Building Bazley's bound for ¹Ag, ³Bu and ¹Bu in He₂H₂⁴⁺ (R × 3R/2 rectangle, R = 1.5 bohr)

Two electrons move in the continuum around fixed nuclei: He(1), H(1), He(2) and H(2) go round a rectangle, whose side He(1)–H(1) is R and whose side H(1)–He(2) is 3R/2, where R = 1.5. In atomic units Ĥ = h₁ + h₂ + 1/r₁₂, with h = −∇²/2 − 2/r_He(1) − 1/r_H(1) − 2/r_He(2) − 1/r_H(2). Energies omit the nuclear repulsion, 2·2/1.5 + 2·2/2.25 + 1/2.7042 + 4/2.7042 ≈ 6.293. The point group is C2h, with He(1) at (1.35, 0, 0), H(1) at (0.52, 1.25, 0), He(2) at (−1.35, 0, 0) and H(2) at (−0.52, −1.25, 0). In each of the sectors ¹Ag (totally symmetric), ³Bu (transforming like x) and ¹Bu, the levels are E₀ ≤ E₁ ≤ …, with each multiplet counted once. Which configurations carry the lower bound on E₀?

Bounds are rounded outwards (lower ones down, upper ones up). Gaps and percentages come from the printed numbers.

The states of h below −0.89 are counted by the eigenvalues above 1 of its Birman–Schwinger kernel. Expanding that in 2024 Sturmians, with a bound on the rest, shows that eigenvalue number 28 is at most 0.983, so there are only 27: 9×ag + 9×bu + 5×au + 4×bg. Gaussian orbitals |i⟩ approximate those, and 3×bu + 3×ag + 2×bg more, marked °, allow for correlation. Bounds on their residuals prove h ≥ Σ eᵢ|i⟩⟨i| − 0.89(1 − P), where P projects on all 35. These are the main ones used below, with their radius about the centre of charge, their mean inverse distance from each kind of centre (which shows where they sit) and their e:

orbital | √⟨r²⟩ | ⟨1/r_He(1)⟩ | ⟨1/r_H(1)⟩ | e
1ag | 1.41 | 1.10 | 0.64 | −4.026
1bu | 1.53 | 1.23 | 0.59 | −3.810
2bu | 1.70 | 0.57 | 0.85 | −2.675
2ag | 1.64 | 0.80 | 0.75 | −2.562
3ag | 2.1 | 0.56 | 0.62 | −2.000
4ag | 2.5 | 0.48 | 0.44 | −1.801
3bu | 3.0 | 0.49 | 0.38 | −1.629
9bu | 5.0 | 0.28 | 0.25 | −0.941
11ag° | 3.1 | 0.69 | 0.46 | −0.442
12bu° | 3.3 | 0.82 | 0.46 | −0.319

Without repulsion a configuration has its bare energy, the sum of its e. A state with an electron outside P is only known to lie above −4.026 − 0.89 = −4.916, a ceiling on every bound from these orbitals. Bazley's projection restores part of the repulsion: by Cauchy–Schwarz, 1/r₁₂ is at least the operator that is (Q r₁₂ Q)⁻¹ on a set Q of configurations and 0 elsewhere, so that replacement lowers every level. A bound is set either by an eigenvalue of the matrix inside Q or by something left outside. Q starts from the lowest configuration. Each later step adds the lowest one outside if that holds the bound down, and otherwise the one that gains most at that step. The first few give a certificate: with their bare energies D on a diagonal and a rounded matrix M ≥ Q r₁₂ Q, completing squares in D + M⁻¹ − x leaves as many negative ones as there are eigenvalues below x. That is done with the exact M⁻¹ and shown rounded, without terms under 0.0005, and rounding M and x can leave it a little below the table's row for the same configurations. The conclusions use each table's last row, and not these short certificates.

¹Ag has 12·13/2 (ag⊗ag) + 12·13/2 (bu⊗bu) + 5·6/2 (au⊗au) + 6·7/2 (bg⊗bg) = 192 configurations. From above, 256 correlated Gaussians give −7.4741, which leaves 0.5779 to recover from bare (1ag)².

added to Q | its bare energy | bound set by | E₀ ≥ | recovered
(1ag)² | −4.026 − 4.026 = −8.052 | (1bu)² | −7.620 | 74.8%
(1bu)² | −3.810 − 3.810 = −7.620 | Q's matrix | −7.515 | 92.9%
1ag 4ag | −4.026 − 1.801 = −5.827 | Q's matrix | −7.510 | 93.8%
1ag 3ag | −4.026 − 2.000 = −6.026 | Q's matrix | −7.505 | 94.7%
1ag 2ag | −4.026 − 2.562 = −6.588 | Q's matrix | −7.503 | 95.0%
(2bu)² | −2.675 − 2.675 = −5.350 | Q's matrix | −7.502 | 95.2%
1ag 11ag° | −4.026 − 0.442 = −4.468 | Q's matrix | −7.501 | 95.3%
all 192 |  | Q's matrix | −7.491 | 97.1%

For the first three, with x = −7.511:

rows of M | rows of M⁻¹, to four decimals | diagonal of D + M⁻¹ − x
1.793  −0.723  −0.260 | 0.6691  0.2539  0.0617 | 0.1281
−0.723  1.897  0.033 | 0.2539  0.6236  0.0169 | 0.5146
−0.260  0.033  2.682 | 0.0617  0.0169  0.3786 | 2.0626

The quadratic form is about 2.063(v₃ + 0.030v₁ + 0.008v₂)² + 0.514(v₂ + 0.493v₁)² + 0.0014v₁². Outside Q nothing is below 1ag 2ag at −6.588, so E₀ ≥ −7.511, against the table's −7.510.

³Bu has 12·12 (ag⊗bu) + 5·6 (au⊗bg) = 174 configurations. From above, 256 correlated Gaussians give −7.4142, which leaves 0.4218 to recover from bare 1ag 1bu.

added to Q | its bare energy | bound set by | E₀ ≥ | recovered
1ag 1bu | −4.026 − 3.810 = −7.836 | Q's matrix | −7.448 | 92.0%
1bu 2ag | −3.810 − 2.562 = −6.372 | Q's matrix | −7.441 | 93.6%
1bu 3ag | −3.810 − 2.000 = −5.810 | Q's matrix | −7.436 | 94.8%
1bu 4ag | −3.810 − 1.801 = −5.611 | Q's matrix | −7.435 | 95.1%
1ag 3bu | −4.026 − 1.629 = −5.655 | Q's matrix | −7.433 | 95.5%
1ag 12bu° | −4.026 − 0.319 = −4.345 | Q's matrix | −7.432 | 95.8%
1ag 9bu | −4.026 − 0.941 = −4.967 | Q's matrix | −7.431 | 96.0%
all 174 |  | Q's matrix | −7.426 | 97.2%

For the first three, with x = −7.438:

rows of M | rows of M⁻¹, to four decimals | diagonal of D + M⁻¹ − x
2.58  −0.38  −0.29 | 0.4032  0.0691  0.0486 | 0.0052
−0.38  2.26  −0.06 | 0.0691  0.4546  0.0190 | 1.5206
−0.29  −0.06  2.49 | 0.0486  0.0190  0.4077 | 2.0357

The quadratic form is about 2.036(v₃ + 0.024v₁ + 0.009v₂)² + 1.520(v₂ + 0.045v₁)² + 0.0010v₁². Outside Q nothing is below 1ag 2bu at −6.701, so E₀ ≥ −7.438, against the table's −7.436.

¹Bu has 12·12 (ag⊗bu) + 5·6 (au⊗bg) = 174 configurations. From above, 256 correlated Gaussians give −6.7694, which leaves 1.0666 to recover from bare 1ag 1bu.

added to Q | its bare energy | bound set by | E₀ ≥ | recovered
1ag 1bu | −4.026 − 3.810 = −7.836 | Q's matrix | −6.950 | 83.1%
1bu 2ag | −3.810 − 2.562 = −6.372 | Q's matrix | −6.928 | 85.1%
1ag 3bu | −4.026 − 1.629 = −5.655 | Q's matrix | −6.918 | 86.1%
1bu 4ag | −3.810 − 1.801 = −5.611 | Q's matrix | −6.911 | 86.7%
1ag 12bu° | −4.026 − 0.319 = −4.345 | Q's matrix | −6.907 | 87.1%
1ag 9bu | −4.026 − 0.941 = −4.967 | Q's matrix | −6.902 | 87.6%
1bu 11ag° | −3.810 − 0.442 = −4.252 | Q's matrix | −6.898 | 87.9%
all 174 |  | Q's matrix | −6.848 | 92.6%

For the first three, with x = −6.92:

rows of M | rows of M⁻¹, to four decimals | diagonal of D + M⁻¹ − x
1.129  −0.313  −0.224 | 0.9416  0.1552  0.0645 | 0.0256
−0.313  1.857  0.101 | 0.1552  0.5651  −0.0074 | 1.1131
−0.224  0.101  3.029 | 0.0645  −0.0074  0.3352 | 1.6002

The quadratic form is about 1.600(v₃ + 0.040v₁ − 0.005v₂)² + 1.113(v₂ + 0.140v₁)² + 0.0012v₁². Outside Q nothing is below 1ag 2bu at −6.701, so E₀ ≥ −6.92, against the table's −6.918.

Taking out of the full Q every configuration with an orbital of one symmetry lowers the bounds by:

orbitals | ¹Ag | ³Bu | ¹Bu
ag | 0.561 (to bare (1ag)²) | 0.410 (to bare 1ag 1bu) | 0.988 (to bare 1ag 1bu)
bu | 0.129 (to bare (1bu)²) | 0.410 (to bare 1ag 1bu) | 0.988 (to bare 1ag 1bu)
au | 0.001 | under 0.001 | 0.006
bg | under 0.001 | under 0.001 | 0.006

The full bounds took 45 s. In the vector that attains each (uncertified), the slack comes from the projected repulsion and from replacing h by e. Those two parts reach from the unrounded bound up to that vector's own true energy, and so need not add up to the gap to the Gaussians' upper bound. That gap is also given relative to the ionization energy (the ion's ground energy, from a separate trial function, less this level's upper bound: −4.022 + 7.474 = 3.452 for ¹Ag, −4.022 + 7.414 = 3.392 for ³Bu, −4.022 + 6.769 = 2.747 for ¹Bu).

sector | leading weights | true − projected repulsion | ⟨h₁ + h₂⟩ − bare | gap
¹Ag | (1ag)² 0.787, (1bu)² 0.209, 1ag 3ag 0.0010 | 0.4727 − 0.4636 = 0.0091 | 0.0092 | 0.0169 (0.49%)
³Bu | 1ag 1bu 0.996, 1bu 2ag 0.0023, 1bu 3ag 0.00063 | 0.4060 − 0.4039 = 0.0021 | 0.0095 | 0.0118 (0.35%)
¹Bu | 1ag 1bu 0.959, 1bu 2ag 0.027, 1ag 3bu 0.0047 | 1.0036 − 0.9145 = 0.0891 | 0.0097 | 0.0786 (2.9%)